Chiral Rabi model with a Kerr term and a cross-Kerr term: lowest level of a sector

A doublet (σz = ±1, σ₊ = σ₋† = |↑⟩⟨↓|) couples to untruncated oscillators a and b. In units of a's quantum,
H = a†a + b†b + 0.1σz + 0.05a†²a² + 0.1a†a b†b + 0.8(aσ₊ + a†σ₋) + 0.8(b†σ₊ + bσ₋).
Enclose the lowest energy E among the states that H connects to |0,0,↓⟩ (no quanta in a, none in b).

Bounds, which may include a small safety margin, are rounded outwards (lower ones down, upper ones up). Gaps, misses and percentage errors come from the printed numbers.

aσ₊ annihilates |0,0,↓⟩, and b†σ₊ and a†σ₋ alternately generate |0,0,↓⟩, |0,1,↑⟩, |1,1,↓⟩, |1,2,↑⟩, |2,2,↓⟩, …. In this chain d(n) = ⟨n|H|n⟩ and β(n) = ⟨n−1|H|n⟩², counting sites from 0.
|j,j,↓⟩: d(2j) = j + j − 0.1 + 0.05j(j−1) + 0.1j² = 0.15j² + 1.95j − 0.1, β(2j) = 0.64j.
|j,j+1,↑⟩: d(2j+1) = j + (j+1) + 0.1 + 0.05j(j−1) + 0.1j(j+1) = 0.15j² + 2.05j + 1.1, β(2j+1) = 0.64(j+1).
Thus d = −0.1, 1.1, 2, 3.3, 4.4, 5.8, 7.1, 8.6, … and β = 0, 0.64, 0.64, 1.28, 1.28, 1.92, 1.92, 2.56, ….

For any weight q > 0, a link can lower the energy by at most qψ(n)² + (β/q)ψ(n−1)², by a completed square. So H ≥ diag R, with R(n) = d(n) − q(n) − β(n+1)/q(n+1) and q(0) = 0. The weights q(2j) = 2j and q(2j+1) = 1.25(j+1) give
R(2j) = 0.15j² + 1.95j − 0.1 − 2j − 0.512 = 0.15j² − 0.05j − 0.612,
R(2j+1) = 0.15j² + 2.05j + 1.1 − 1.25(j+1) − 0.32 = 0.15j² + 0.8j − 0.47.
So R = −0.612, −0.47, −0.512, 0.48, −0.112, … and E ≥ R(0) = −0.612.

Now keep sites 0 to 4 exact. For the tail, q(2j) = 1.6j and q(2j+1) = 1.6(j+1) give
R(2j) = 0.15j² + 1.95j − 0.1 − 1.6j − 0.4 = 0.15j² + 0.35j − 0.5,
R(2j+1) = 0.15j² + 2.05j + 1.1 − 1.6(j+1) − 0.4 = 0.15j² + 0.45j − 0.9.
Beyond site 4, R(n) ≥ R(5) = 0.6 ≥ x = −0.567, so there the pivots of H − x, eliminated inwards by p(n) = d(n) − x − β(n+1)/p(n+1), are at least q(n). From q(5) = 4.8, rounding down:
p(4): 4.967 − 1.92/4.8 → 4.567
p(3): 3.867 − 1.28/4.567 → 3.586
p(2): 2.567 − 1.28/3.586 → 2.21
p(1): 1.667 − 0.64/2.21 → 1.377
p(0): 0.467 − 0.64/1.377 → 0.002
All are positive, so E ≥ −0.567. The state ψ = (50, −29, 11, −3, 1) has Σψ² = 3472 and Σdψ² = −250 + 925.1 + 242 + 29.7 + 4.4 = 951.2, and the links subtract 2(1450√0.64 + 319√0.64 + 33√1.28 + 3√1.28) ≥ 2911.8, so ⟨H⟩ ≤ (951.2 − 2911.8)/3472 ≤ −0.564.

The coupling lowers the level by S = d(0) − E ≈ 0.465. Each row is a separate certificate, whose pivots keep more digits than the worked ones.
last site kept | lower (pivots) | upper (chain cut there) | gap/S | time
1 | −0.595 | −0.499 | 0.21 | 3 ms
2 | −0.567 | −0.555 | 0.026 | 4 ms
3 | −0.5657 | −0.5644 | 0.0028 | 3 ms
4 | −0.565295 | −0.565223 | 1.5e-4 | 4 ms
6 | −0.56527853 | −0.56527839 | 3.0e-7 | 3 ms
7 | −0.5652784925 | −0.5652784880 | 9.7e-9 | 3 ms

The bound −0.612 misses by 10% of S, of which 89% is ⟨R⟩ − R(0) and 11% the dropped squares. Uncertified, ⟨a†a⟩ ≈ 0.0356, ⟨b†b⟩ ≈ 0.283 and ⟨σz⟩ ≈ −0.506.

Second-order perturbation theory about site 0 gives −0.1 − 0.64/1.2 ≈ −0.6333, which is too low by 15% of S. Fourth order adds (0.64/1.2²)(0.64/1.2 − 0.64/2.1) ≈ 0.1016, and the sum, −0.5317, is too high by 7.2% of S.

With the couplings scaled by λ, new round weights, and the miss and S taken from each row's upper bound:
λ | bound from the least R | E | its miss/S
0.25 | −0.14000 | [−0.13295, −0.13294] | 21%
0.5 | −0.23000 | [−0.22772, −0.22771] | 1.8%
1.5 | −1.1200 | [−1.0491, −1.0490] | 7.5%
2 | −1.780 | [−1.650, −1.649] | 8.5%
3 | −3.300 | [−3.169, −3.168] | 4.3%